Which rows of the Q and G conditions a lower bound can do without

Example 1: acetylene beside hydrogen cyanide, 4.50 Å apart (singlet), in the valence orbitals of 6-31G

Acetylene beside hydrogen cyanide, stacked in parallel 4.50 Å apart (atoms 1 to 4 are the first one's). Its nuclei are fixed at these points, in Å:
C1 0.597 −2.25 0
C2 −0.597 −2.25 0
H3 1.647 −2.25 0
H4 −1.647 −2.25 0
C5 0.493 2.25 0
N −0.644 2.25 0
H7 1.552 2.25 0
We keep 20 electrons in 19 localized RHF/6-31G valence orbitals, freeze 8 core electrons and leave out everything beyond the span of the intrinsic atomic orbitals (built on a minimal ANO-RCC basis). Filled in Hartree–Fock: 1 = σ(C1–C2), 2 = πz(C1–C2), 3 = πy(C1–C2), 4 = σ(C1–H3), 5 = σ(C2–H4), 6 = σ(C5–N), 7 = πz(C5–N), 8 = πy(C5–N), 9 = σ(C5–H7), 10 = sp(N). Empty: 11 = σ*(C1–C2), 12 = πz*(C1–C2), 13 = πy*(C1–C2), 14 = σ*(C1–H3), 15 = σ*(C2–H4), 16 = σ*(C5–N), 17 = πz*(C5–N), 18 = πy*(C5–N), 19 = σ*(C5–H7).

H is the Hamiltonian in these orbitals, defined by its integrals rounded to doubles, and E₀ is its lowest singlet energy, in this finite basis and not the continuum. Energies are in millihartree, measured from the Hartree–Fock energy, rounded to −169.62089 hartree. Hartree–Fock means the solution that our iterations reach, which need not be the lowest. Bounds are proved, rounding errors included, and other numbers are only computed. The bounds are rounded outwards, and the windows between them come from the printed numbers, as do percentages. A solve can stop short of its optimum, usually by under 0.1 millihartree, so two solves of the same program can differ slightly.

A lower bound L comes from a semidefinite program that writes H − L as a sum of squares, plus terms that vanish at this electron number and spin. The P, Q and G conditions supply the squares O†O in which O is a sum of terms a_p a_q (P), of terms a†_p a†_q (Q), or of terms a†_p a_q and a constant (G). The dual program minimizes the energy over one- and two-electron density matrices that give the vanishing terms a zero mean and no allowed square a negative one. No real state need have these relaxed density matrices. A square's mean is a quadratic form in its coefficients, so each condition says that this form's matrix has no negative eigenvalue. To write it, we normal-order the terms with respect to Hartree–Fock, and count distinct products of spin-orbital operators as orthonormal.

An upper bound comes from a trial state, for which we try two or more choices of orbitals and starting point, suggested by a rough solve of a larger program that also has squares of cubic operators, and keep the most promising. Apart from the bound, we compute the state's second-order perturbation correction, from a random sample of its terms if there are too many to sum.

A selected-CI trial state of about 1 million determinants in localized orbitals gives E₀ ≤ −297.5, and second-order perturbation theory would lower its energy by 0.02. P, Q and G give E₀ ≥ −346.2, so the window between the bounds is 48.7 wide.

Each of P, Q and G splits into blocks by the spin of O, with a row for each of its orthonormal two-operator terms. The table describes an optimal certificate. A block's weight is the sum of its squared coefficients, its rank counts the orthogonal squares that weigh over 1 millihartree, and its slack is the mean of its squares in the trial state. A spin multiplet of squares counts once in the rank, and in full in the weight.
block | rows | rank | weight | slack
singlet P | 190 | 23 | 1500 | 2.4
triplet P | 171 | 6 | 2400 | 1.8
singlet Q | 190 | 29 | 3600 | 5.0
triplet Q | 171 | 16 | 3000 | 3.4
singlet G | 361 | 70 | 19000 | 25.8
triplet G | 361 | 35 | 7600 | 10.3

We now remove rows from Q and G, to make the program smaller. We sort the orbitals into classes: n = 10 (filled, on one atom); f = 1–9 (other filled); e = 11–19 (empty). The rows n†e of G are the terms a†_p a_q with p in n and q in e, the rows n†e† of Q are the terms a†_p a†_q, and ∗ is any orbital. Each round tries several removals, solves each roughly to find its loss, and keeps the one that loses least per row. We then solve that one accurately, so its bound can differ a little from what the loss suggests. Before solving, we find the rows' weight in the present certificate, and their deletion cost: the mean that the squares would have at the relaxed density matrices, where they now vanish, if we just deleted those terms.

A round's candidates are all such sets of rows, each within one block, that hold over 3.5% of the rows left in Q and G, counting as one any that would remove the same pairs of orbitals from the same block. With P, Q and G alone, we pass over any candidate that has 30% or more of the weight that Q and G began with. If we have more than eight to choose from, we try the four with the lowest value of (deletion cost + 0.01 × weight + 0.3)/rows^1.5, and four others at random. We leave out of the tables any whose solve doesn't converge. We stop after 11 rounds, or sooner if our losses reach half the window of P, Q and G, or if a round has fewer than four removals to compare.

Round 1, with 1083 rows of Q and G. We try 8 of the 28 candidates.
removal | rows | weight | deletion cost
(a) f†e† from singlet Q | 81 | 620 | 1.3
(b) ∗†∗† from singlet Q | 190 | 3600 | 0.00
(c) f†∗† from triplet Q | 126 | 2900 | 0.41
(d) ∗†∗† from triplet Q | 171 | 3000 | 0.00
(e) f†e from singlet G | 81 | 8700 | 236
(f) f†∗ from triplet G | 171 | 5700 | 64.1
(g) ∗†f from triplet G | 171 | 1300 | 62.6
(h) ∗†∗ from triplet G | 361 | 7600 | 0.00
Losses (here and below, from the unrounded bounds), smallest first: (d) 3.8, (c) 3.8, (a) 5.3, (b) 28.6, (g) 38.8, (f) 39.9, (h) 55.8, (e) 1550.
We remove (d), which leaves E₀ ≥ −350.1, a window of 52.6.

Round 2, with 912 rows of Q and G. We try 8 of the 24 candidates.
removal | rows | weight | deletion cost
(a) f†e† from singlet Q | 81 | 640 | 1.1
(b) e†∗† from singlet Q | 135 | 830 | 37.3
(c) ∗†∗† from singlet Q | 190 | 3500 | 0.00
(d) f†e from singlet G | 81 | 8700 | 240
(e) f†e from triplet G | 81 | 4400 | 60.1
(f) e†∗ from triplet G | 171 | 1800 | 65.2
(g) ∗†f from triplet G | 171 | 1900 | 63.9
(h) ∗†∗ from triplet G | 361 | 8600 | 0.00
Losses, smallest first: (a) 5.9, (e) 26.4, (b) 30.5, (c) 31.6, (f) 47.0, (g) 67.0, (h) 90.7, (d) 1710.
We remove (a), which leaves E₀ ≥ −356.0, a window of 58.5.

Round 3, with 831 rows of Q and G. We try 8 of the 23 candidates.
removal | rows | weight | deletion cost
(a) f†f† from singlet Q | 45 | 1700 | 29.3
(b) ∗†∗† from singlet Q | 109 | 2400 | 0.00
(c) f†e from singlet G | 81 | 9000 | 249
(d) e†f from singlet G | 81 | 240 | 247
(e) ∗†f from singlet G | 171 | 5900 | 380
(f) f†f from triplet G | 81 | 2000 | 4.8
(g) e†e from triplet G | 81 | 1900 | 5.8
(h) ∗†∗ from triplet G | 361 | 9100 | 0.00
Losses, smallest first: (a) 20.6, (g) 21.2, (b) 25.7, (f) 30.2, (h) 115, (d) 1390, (c) 1920, (e) 15000.
We remove (b), which leaves E₀ ≥ −381.7, a window of 84.2.

In all, removing 33% of the rows of Q and G has taken the window from 48.7 to 84.2.

Example 2: the molecule C₃H₄N₂O (SMILES C=C(C=O)N=N) with its C1–C2–N5–N6 dihedral at 30°, in the valence orbitals of 6-31G

The definitions and methods carry over from above, with every symbol now referring to this example.

The molecule C₃H₄N₂O (SMILES C=C(C=O)N=N, with its heavy atoms numbered from the left), turned about its C2–N5 bond so that the dihedral C1–C2–N5–N6 is 30° (from 47°). Its nuclei are fixed at these points, in Å:
C1 −0.387 1.409 −0.088
C2 −0.169 0.085 −0.017
C3 0.316 −0.552 1.227
O 0.186 −0.081 2.323
N5 −0.179 −0.736 −1.133
N6 0.129 −0.407 −2.257
H7 −0.207 2.031 0.771
H8 −0.661 1.894 −1.011
H9 0.806 −1.526 1.053
H10 0.364 0.602 −2.398
We keep 32 electrons in 28 localized RHF/6-31G valence orbitals, freeze 12 core electrons and leave out everything beyond the span of the intrinsic atomic orbitals (built on a minimal ANO-RCC basis). Filled in Hartree–Fock: 1 = σ(C1–C2), 2 = π(C1–C2), 3 = σ(C1–H7), 4 = σ(C1–H8), 5 = σ(C2–C3), 6 = σ(C2–N5), 7 = σ(C3–O), 8 = π(C3–O), 9 = σ(C3–H9), 10 = sp(O), 11 = p(O), 12 = sp(N5), 13 = σ(N5–N6), 14 = π(N5–N6), 15 = sp(N6), 16 = σ(N6–H10). Empty: 17 = σ*(C1–C2), 18 = π*(C1–C2), 19 = σ*(C1–H7), 20 = σ*(C1–H8), 21 = σ*(C2–C3), 22 = σ*(C2–N5), 23 = σ*(C3–O), 24 = π*(C3–O), 25 = σ*(C3–H9), 26 = σ*(N5–N6), 27 = π*(N5–N6), 28 = σ*(N6–H10).

Energies are in millihartree, measured from the Hartree–Fock energy, rounded to −299.42801 hartree.

A selected-CI trial state of about 500,000 determinants in localized orbitals gives E₀ ≤ −384.3, and second-order perturbation theory would lower its energy by 5.8. P, Q and G give E₀ ≥ −530.9, so the window between the bounds is 146.6 wide.

The table describes an optimal certificate.
block | rows | rank | weight | slack
singlet P | 406 | 47 | 1900 | 6.4
triplet P | 378 | 16 | 2600 | 6.6
singlet Q | 406 | 103 | 7100 | 14.8
triplet Q | 378 | 50 | 6400 | 8.5
singlet G | 784 | 191 | 31000 | 85.0
triplet G | 784 | 108 | 11000 | 25.3

We now remove rows from Q and G, to make the program smaller. We sort the orbitals into classes: π = 2, 8, 14 (filled π); Π = 18, 24, 27 (empty π); f = 1, 3–7, 9–13, 15, 16 (other filled); e = 17, 19–23, 25, 26, 28 (other empty). The rows π†e of G are the terms a†_p a_q with p in π and q in e, the rows π†e† of Q are the terms a†_p a†_q, and ∗ is any orbital.

Round 1, with 2352 rows of Q and G. We try 8 of the 33 candidates.
removal | rows | weight | deletion cost
(a) f†e† from singlet Q | 117 | 590 | 1.5
(b) ∗†∗† from singlet Q | 406 | 7100 | 0.00
(c) ∗†∗† from triplet Q | 378 | 6400 | 0.00
(d) e†∗ from singlet G | 252 | 5800 | 316
(e) ∗†f from singlet G | 364 | 7000 | 343
(f) f†e from triplet G | 117 | 4400 | 50.4
(g) ∗†f from triplet G | 364 | 2400 | 58.8
(h) ∗†∗ from triplet G | 784 | 11000 | 0.00
Losses (here and below, from the unrounded bounds), smallest first: (a) 6.3, (c) 10.7, (f) 29.2, (b) 56.2, (g) 63.5, (h) 92.3, (d) 9230, (e) 12100.
We remove (c), which leaves E₀ ≥ −541.6, a window of 157.3.

Round 2, with 1974 rows of Q and G. We try 8 of the 33 candidates.
removal | rows | weight | deletion cost
(a) f†e† from singlet Q | 117 | 840 | 2.1
(b) ∗†∗† from singlet Q | 406 | 8200 | 0.00
(c) ∗†Π from singlet G | 84 | 3500 | 144
(d) e†f from triplet G | 117 | 48 | 46.4
(e) e†e from triplet G | 81 | 2100 | 10.2
(f) ∗†f from triplet G | 364 | 3800 | 64.3
(g) ∗†e from triplet G | 252 | 7000 | 65.0
(h) ∗†∗ from triplet G | 784 | 13000 | 0.00
Losses, smallest first: (a) 8.0, (d) 26.7, (e) 29.6, (b) 72.6, (g) 80.0, (f) 120, (h) 181, (c) 4390.
We remove (a), which leaves E₀ ≥ −549.5, a window of 165.2.

Round 3, with 1857 rows of Q and G. We try 8 of the 32 candidates.
removal | rows | weight | deletion cost
(a) e†∗† from singlet Q | 99 | 84 | 47.5
(b) ∗†∗† from singlet Q | 289 | 6500 | 0.00
(c) Π†∗ from triplet G | 84 | 560 | 22.3
(d) e†∗ from triplet G | 252 | 2100 | 58.2
(e) ∗†π from triplet G | 84 | 950 | 20.6
(f) ∗†f from triplet G | 364 | 4300 | 68.8
(g) ∗†e from triplet G | 252 | 7500 | 69.4
(h) ∗†∗ from triplet G | 784 | 14000 | 0.00
Losses, smallest first: (a) 28.1, (c) 31.0, (e) 45.8, (b) 64.7, (d) 77.2, (g) 107, (f) 156, (h) 229.
We remove (b), which leaves E₀ ≥ −614.2, a window of 229.9.

In all, removing 33% of the rows of Q and G has taken the window from 146.6 to 229.9.

Example 3: [1.1.1]propellane, in the valence orbitals of 6-31G

The definitions and methods carry over from above, with every symbol now referring to this example.

[1.1.1]propellane (C₅H₆, SMILES C1C23CC12C3, with its heavy atoms numbered from the left). Its nuclei are fixed at these points, in Å:
C1 0 0 −1.28
C2 0 0.8 0
C3 −1.109 0 0.64
C4 0 −0.8 0
C5 1.109 0 0.64
H6 0.905 0 −1.875
H7 −0.905 0 −1.875
H8 −1.171 0 1.721
H9 −2.076 0 0.154
H10 1.171 0 1.721
H11 2.076 0 0.154
We keep 26 electrons in 26 localized RHF/6-31G valence orbitals, freeze 10 core electrons and leave out everything beyond the span of the intrinsic atomic orbitals (built on a minimal ANO-RCC basis). Filled in Hartree–Fock: 1 = σ(C1–C2), 2 = σ(C1–C4), 3 = σ(C1–H6), 4 = σ(C1–H7), 5 = σ(C2–C3), 6 = σ(C2–C4), 7 = σ(C2–C5), 8 = σ(C3–C4), 9 = σ(C3–H8), 10 = σ(C3–H9), 11 = σ(C4–C5), 12 = σ(C5–H10), 13 = σ(C5–H11). Empty: 14 = σ*(C1–C2), 15 = σ*(C1–C4), 16 = σ*(C1–H6), 17 = σ*(C1–H7), 18 = σ*(C2–C3), 19 = σ*(C2–C4), 20 = σ*(C2–C5), 21 = σ*(C3–C4), 22 = σ*(C3–H8), 23 = σ*(C3–H9), 24 = σ*(C4–C5), 25 = σ*(C5–H10), 26 = σ*(C5–H11).

Energies are in millihartree, measured from the Hartree–Fock energy, rounded to −192.56704 hartree.

The T2′ condition supplies (C + u)†(C + u) + (C + v)(C + v)†, whose three-body parts cancel. Here C is a sum of cubic terms a†_p a_q a_r, and u and v are sums of single annihilators. We use the doublet part of T2′, in which C has spin ½ and is a sum of terms E_pq a_r, where E_pq = a†_p↑ a_q↑ + a†_p↓ a_q↓.

A selected-CI trial state of about 1 million determinants in localized orbitals gives E₀ ≤ −344.9, and second-order perturbation theory would lower its energy by 5.0. P, Q and G give E₀ ≥ −507.8, so the window between the bounds is 162.9 wide.

We also impose T2′ on the 4394 index triples pqr with both annihilators occupied in the mean field, and keep it throughout this search. Then E₀ ≥ −422.5, a window of 77.6.

The table describes an optimal certificate, apart from its T2′ squares. With T2′, the ranks can depend on how many squares our solver starts with, and need not be what the optimum requires.
block | rows | rank | weight | slack
singlet P | 351 | 67 | 1600 | 4.8
triplet P | 325 | 15 | 100 | 0.2
singlet Q | 351 | 26 | 1700 | 3.3
triplet Q | 325 | 15 | 2400 | 4.9
singlet G | 676 | 138 | 19000 | 39.2
triplet G | 676 | 70 | 3100 | 5.6

We now remove rows from Q and G, to make the program smaller. We sort the orbitals into classes: c = 6, 19 (most correlated, with an occupation in the trial state more than 0.06 from Hartree–Fock's); f = 1–5, 7–13 (other filled); e = 14–18, 20–26 (other empty). The rows c†e of G are the terms a†_p a_q with p in c and q in e, the rows c†e† of Q are the terms a†_p a†_q, and ∗ is any orbital.

Round 1, with 2028 rows of Q and G. We try 8 of the 28 candidates.
removal | rows | weight | deletion cost
(a) f†e† from singlet Q | 144 | 190 | 1.1
(b) ∗†∗† from singlet Q | 351 | 1700 | 0.00
(c) f†∗† from triplet Q | 234 | 2200 | 10.8
(d) f†∗ from triplet G | 312 | 2300 | 22.5
(e) e†f from triplet G | 144 | 14 | 13.5
(f) e†e from triplet G | 144 | 550 | 3.8
(g) ∗†f from triplet G | 312 | 560 | 15.7
(h) ∗†∗ from triplet G | 676 | 3100 | 0.00
Losses (here and below, from the unrounded bounds), smallest first: (a) 1.8, (c) 3.2, (e) 4.2, (f) 8.2, (g) 8.7, (b) 10.2, (d) 12.2, (h) 13.6.
We remove (a), which leaves E₀ ≥ −424.2, a window of 79.3.

Round 2, with 1884 rows of Q and G. We try 8 of the 29 candidates.
removal | rows | weight | deletion cost
(a) e†e† from singlet Q | 78 | 15 | 14.6
(b) f†f† from triplet Q | 66 | 21 | 0.08
(c) e†e† from triplet Q | 66 | 0.1 | 0.12
(d) f†f from singlet G | 144 | 5500 | 97.9
(e) e†e from singlet G | 144 | 4600 | 115
(f) ∗†∗ from singlet G | 676 | 20000 | 0.47
(g) ∗†f from triplet G | 312 | 510 | 15.2
(h) ∗†∗ from triplet G | 676 | 2900 | 0.00
Losses, smallest first: (b) 0.10, (c) 0.12, (a) 6.7, (g) 8.7, (h) 14.2, (d) 5010, (e) 9040, (f) 9710.
We remove (b), which leaves E₀ ≥ −424.3, a window of 79.4.

Round 3, with 1818 rows of Q and G. We try 8 of the 28 candidates.
removal | rows | weight | deletion cost
(a) ∗†∗† from singlet Q | 207 | 1300 | 0.00
(b) f†e† from triplet Q | 144 | 2200 | 8.4
(c) e†e† from triplet Q | 66 | 0.1 | 0.10
(d) f†e from singlet G | 144 | 7500 | 159
(e) ∗†f from singlet G | 312 | 5900 | 245
(f) e†∗ from triplet G | 312 | 560 | 17.7
(g) ∗†f from triplet G | 312 | 520 | 15.4
(h) ∗†∗ from triplet G | 676 | 3000 | 0.00
Losses, smallest first: (c) 0.11, (b) 3.4, (a) 8.4, (g) 8.8, (f) 12.8, (h) 14.4, (d) 1170, (e) 5840.
We remove (c), which leaves E₀ ≥ −424.4, a window of 79.5.

Round 4, with 1752 rows of Q and G. We try 8 of the 27 candidates.
removal | rows | weight | deletion cost
(a) ∗†∗† from singlet Q | 207 | 1300 | 0.00
(b) e†e from singlet G | 144 | 4600 | 116
(c) ∗†f from singlet G | 312 | 5900 | 246
(d) ∗†∗ from singlet G | 676 | 20000 | 0.49
(e) f†f from triplet G | 144 | 490 | 3.4
(f) e†∗ from triplet G | 312 | 570 | 17.8
(g) ∗†f from triplet G | 312 | 540 | 15.4
(h) ∗†∗ from triplet G | 676 | 3000 | 0.00
Losses, smallest first: (e) 2.3, (a) 8.4, (g) 8.9, (f) 12.9, (h) 14.5, (c) 5870, (b) 9440, (d) 10100.
We remove (e), which leaves E₀ ≥ −426.8, a window of 81.9.

Round 5, with 1608 rows of Q and G. We try 8 of the 26 candidates.
removal | rows | weight | deletion cost
(a) ∗†∗† from singlet Q | 207 | 1300 | 0.00
(b) f†e from singlet G | 144 | 6900 | 161
(c) e†f from singlet G | 144 | 150 | 148
(d) ∗†e from singlet G | 312 | 12000 | 234
(e) e†f from triplet G | 144 | 17 | 16.3
(f) e†e from triplet G | 144 | 400 | 2.3
(g) e†∗ from triplet G | 312 | 430 | 19.7
(h) ∗†∗ from triplet G | 532 | 2700 | 0.00
Losses, smallest first: (e) 6.3, (f) 6.6, (a) 8.4, (g) 10.8, (h) 12.2, (c) 293, (b) 1270, (d) 9890.
We remove (h), which leaves E₀ ≥ −439.0, a window of 94.1.

Round 6, with 1076 rows of Q and G. There are 22 candidates, and 1 of the 8 that we try doesn't converge.
removal | rows | weight | deletion cost
(a) ∗†∗† from singlet Q | 207 | 2200 | 0.00
(b) c†∗† from triplet Q | 49 | 560 | 14.7
(c) e†∗† from triplet Q | 168 | 4000 | 0.56
(d) ∗†∗† from triplet Q | 193 | 4300 | 0.00
(e) c†∗ from singlet G | 52 | 1100 | 43.2
(f) e†f from singlet G | 144 | 150 | 153
(g) e†∗ from singlet G | 312 | 4300 | 262
Losses, smallest first: (b) 5.4, (c) 11.1, (d) 11.7, (a) 17.3, (f) 327, (e) 357, (g) 11700.
We remove (d), which leaves E₀ ≥ −450.6, a window of 105.7.

Round 7, with 883 rows of Q and G. We try 8 of the 17 candidates.
removal | rows | weight | deletion cost
(a) c†∗† from singlet Q | 51 | 480 | 5.2
(b) f†f† from singlet Q | 78 | 2800 | 35.7
(c) e†e† from singlet Q | 78 | 34 | 33.4
(d) e†∗† from singlet Q | 102 | 47 | 36.1
(e) ∗†∗† from singlet Q | 207 | 3300 | 0.00
(f) e†e from singlet G | 144 | 4200 | 125
(g) ∗†c from singlet G | 52 | 1300 | 40.7
(h) ∗†∗ from singlet G | 676 | 18000 | 0.99
Losses, smallest first: (a) 9.4, (c) 16.0, (d) 17.5, (b) 19.0, (e) 19.5, (g) 391, (f) 12400, (h) 13000.
We remove (e), which leaves E₀ ≥ −470.1, a window of 125.2.

Round 8, with 676 rows of Q and G. We try 8 of the 15 candidates.
removal | rows | weight | deletion cost
(a) f†c from singlet G | 24 | 850 | 17.9
(b) f†e from singlet G | 144 | 7100 | 201
(c) f†∗ from singlet G | 312 | 15000 | 310
(d) e†e from singlet G | 144 | 3800 | 123
(e) e†∗ from singlet G | 312 | 4000 | 266
(f) ∗†f from singlet G | 312 | 7200 | 212
(g) ∗†e from singlet G | 312 | 11000 | 205
(h) ∗†∗ from singlet G | 676 | 20000 | 2.2
Losses, smallest first: (a) 103, (b) 1460, (f) 7730, (c) 8470, (d) 14000, (g) 14200, (e) 14800, (h) 14800.
We remove (a), which leaves E₀ ≥ −572.8, a window of 227.9.

In all, removing 68% of the rows of Q and G has taken the window from 77.6 to 227.9.

Example 4: cyclopentadienone with its O–C2 bond stretched to 2.30 Å, in the valence orbitals of 6-31G

The definitions and methods carry over from above, with every symbol now referring to this example.

Cyclopentadienone (C₅H₄O, SMILES O=C1C=CC=C1, with its heavy atoms numbered from the left), with its O–C2 bond stretched from 1.20 to 2.30 Å. Its nuclei are fixed at these points, in Å:
O 0 0 2.916
C2 0 0 0.616
C3 0 −1.187 −0.298
C4 0 −0.74 −1.554
C5 0 0.74 −1.554
C6 0 1.187 −0.298
H7 0 −2.199 0.057
H8 0 −1.322 −2.458
H9 0 1.322 −2.458
H10 0 2.199 0.057
We keep 30 electrons in 28 localized RHF/6-31G valence orbitals, freeze 12 core electrons and leave out everything beyond the span of the intrinsic atomic orbitals (built on a minimal ANO-RCC basis). Filled in Hartree–Fock: 1 = s(O), 2 = py(O), 3 = px(O), 4 = σ(O–C2), 5 = σ(C2–C3), 6 = σ(C2–C6), 7 = σ(C3–C4), 8 = πx(C3–C4), 9 = σ(C3–H7), 10 = σ(C4–C5), 11 = σ(C4–H8), 12 = σ(C5–C6), 13 = πx(C5–C6), 14 = σ(C5–H9), 15 = σ(C6–H10). Empty: 16 = σ*(O–C2), 17 = px(C2), 18 = σ*(C2–C3), 19 = σ*(C2–C6), 20 = σ*(C3–C4), 21 = πx*(C3–C4), 22 = σ*(C3–H7), 23 = σ*(C4–C5), 24 = σ*(C4–H8), 25 = σ*(C5–C6), 26 = πx*(C5–C6), 27 = σ*(C5–H9), 28 = σ*(C6–H10).

Energies are in millihartree, measured from the Hartree–Fock energy, rounded to −266.10433 hartree.

A selected-CI trial state of about 500,000 determinants in localized orbitals gives E₀ ≤ −432.0, and second-order perturbation theory would lower its energy by 17.1. P, Q and G give E₀ ≥ −637.7, so the window between the bounds is 205.7 wide.

The table describes an optimal certificate.
block | rows | rank | weight | slack
singlet P | 406 | 65 | 1900 | 9.4
triplet P | 378 | 26 | 5500 | 12.7
singlet Q | 406 | 96 | 5400 | 17.9
triplet Q | 378 | 31 | 2200 | 5.2
singlet G | 784 | 198 | 29000 | 124.4
triplet G | 784 | 103 | 9000 | 36.1

We now remove rows from Q and G, to make the program smaller. We sort the orbitals into classes: c = 3, 4, 16, 17 (most correlated, with an occupation in the trial state more than 0.3 from Hartree–Fock's); f = 1, 2, 5–15 (other filled); e = 18–28 (other empty). The rows c†e of G are the terms a†_p a_q with p in c and q in e, the rows c†e† of Q are the terms a†_p a†_q, and ∗ is any orbital.

With P, Q and G alone, we pass over any candidate that has 30% or more of the weight that Q and G began with.

Round 1, with 2352 rows of Q and G. We try 8 of the 33 candidates.
removal | rows | weight | deletion cost
(a) f†e† from singlet Q | 143 | 280 | 2.6
(b) e†∗† from triplet Q | 242 | 480 | 1.5
(c) ∗†∗† from triplet Q | 378 | 2200 | 0.00
(d) c†∗ from singlet G | 112 | 2000 | 85.2
(e) f†e from triplet G | 143 | 4200 | 70.1
(f) f†∗ from triplet G | 364 | 7200 | 85.4
(g) ∗†e from triplet G | 308 | 5900 | 80.5
(h) ∗†∗ from triplet G | 784 | 9000 | 0.00
Losses (here and below, from the unrounded bounds), smallest first: (b) 1.0, (c) 1.8, (a) 7.4, (e) 40.4, (f) 71.4, (g) 71.5, (h) 89.9, (d) 1630.
We remove (b), which leaves E₀ ≥ −638.8, a window of 206.8.

Round 2, with 2110 rows of Q and G. We try 8 of the 31 candidates.
removal | rows | weight | deletion cost
(a) f†e† from singlet Q | 143 | 310 | 2.7
(b) e†∗† from singlet Q | 253 | 370 | 43.3
(c) ∗†∗† from singlet Q | 406 | 5400 | 0.00
(d) f†f† from triplet Q | 78 | 250 | 0.10
(e) f†e from singlet G | 143 | 11000 | 280
(f) e†e from triplet G | 121 | 1600 | 11.4
(g) e†∗ from triplet G | 308 | 1600 | 70.9
(h) ∗†∗ from triplet G | 784 | 9400 | 0.00
Losses, smallest first: (d) 0.10, (a) 7.7, (f) 18.4, (b) 26.4, (g) 74.6, (c) 119, (h) 128, (e) 2610.
We remove (d), which leaves E₀ ≥ −638.9, a window of 206.9.

Round 3, with 2032 rows of Q and G. We try 8 of the 28 candidates.
removal | rows | weight | deletion cost
(a) f†e† from singlet Q | 143 | 310 | 2.8
(b) e†∗† from singlet Q | 253 | 370 | 43.3
(c) ∗†∗† from singlet Q | 406 | 5200 | 0.00
(d) f†e from singlet G | 143 | 11000 | 280
(e) e†f from singlet G | 143 | 290 | 277
(f) ∗†f from singlet G | 364 | 8000 | 620
(g) ∗†c from triplet G | 112 | 700 | 16.3
(h) ∗†∗ from triplet G | 784 | 9600 | 0.00
Losses, smallest first: (a) 7.7, (g) 17.2, (b) 26.4, (c) 120, (h) 129, (e) 1820, (d) 2610, (f) 15900.
We remove (a), which leaves E₀ ≥ −646.5, a window of 214.5.

Round 4, with 1889 rows of Q and G. We try 8 of the 27 candidates.
removal | rows | weight | deletion cost
(a) c†∗† from singlet Q | 106 | 1300 | 4.7
(b) f†∗† from singlet Q | 143 | 3700 | 37.8
(c) e†∗† from singlet Q | 110 | 48 | 34.9
(d) ∗†∗† from singlet Q | 263 | 4200 | 0.00
(e) c†∗ from singlet G | 112 | 2100 | 101
(f) e†∗ from singlet G | 308 | 7400 | 641
(g) ∗†f from triplet G | 364 | 3000 | 76.3
(h) ∗†∗ from triplet G | 784 | 10000 | 0.00
Losses, smallest first: (c) 18.7, (a) 74.8, (b) 87.9, (d) 113, (g) 123, (h) 159, (e) 1850, (f) 13700.
We remove (c), which leaves E₀ ≥ −665.2, a window of 233.2.

Round 5, with 1779 rows of Q and G. We try 8 of the 25 candidates.
removal | rows | weight | deletion cost
(a) f†f† from singlet Q | 91 | 1100 | 1.7
(b) f†∗† from singlet Q | 143 | 1800 | 4.0
(c) ∗†∗† from singlet Q | 153 | 2100 | 0.00
(d) e†f from singlet G | 143 | 320 | 300
(e) ∗†c from singlet G | 112 | 2700 | 102
(f) c†∗ from triplet G | 112 | 450 | 21.3
(g) f†∗ from triplet G | 364 | 8200 | 99.4
(h) ∗†∗ from triplet G | 784 | 11000 | 0.00
Losses, smallest first: (f) 25.0, (a) 68.2, (b) 69.8, (c) 93.8, (g) 136, (h) 189, (d) 1870, (e) 1950.
We remove (f), which leaves E₀ ≥ −690.1, a window of 258.1.

Round 6, with 1667 rows of Q and G. We try 8 of the 25 candidates.
removal | rows | weight | deletion cost
(a) f†∗† from singlet Q | 143 | 2000 | 7.2
(b) ∗†∗† from singlet Q | 153 | 2300 | 0.00
(c) e†f from singlet G | 143 | 330 | 309
(d) e†e from singlet G | 121 | 7200 | 391
(e) ∗†c from singlet G | 112 | 2800 | 124
(f) f†f from triplet G | 169 | 2100 | 10.2
(g) ∗†f from triplet G | 312 | 2200 | 79.3
(h) ∗†∗ from triplet G | 672 | 9900 | 0.00
Losses, smallest first: (f) 52.2, (a) 81.4, (b) 104, (g) 111, (h) 164, (c) 1900, (e) 2260, (d) 13200.
We remove (h), which leaves E₀ ≥ −854.2, a window of 422.2.

In all, removing 58% of the rows of Q and G has taken the window from 205.7 to 422.2.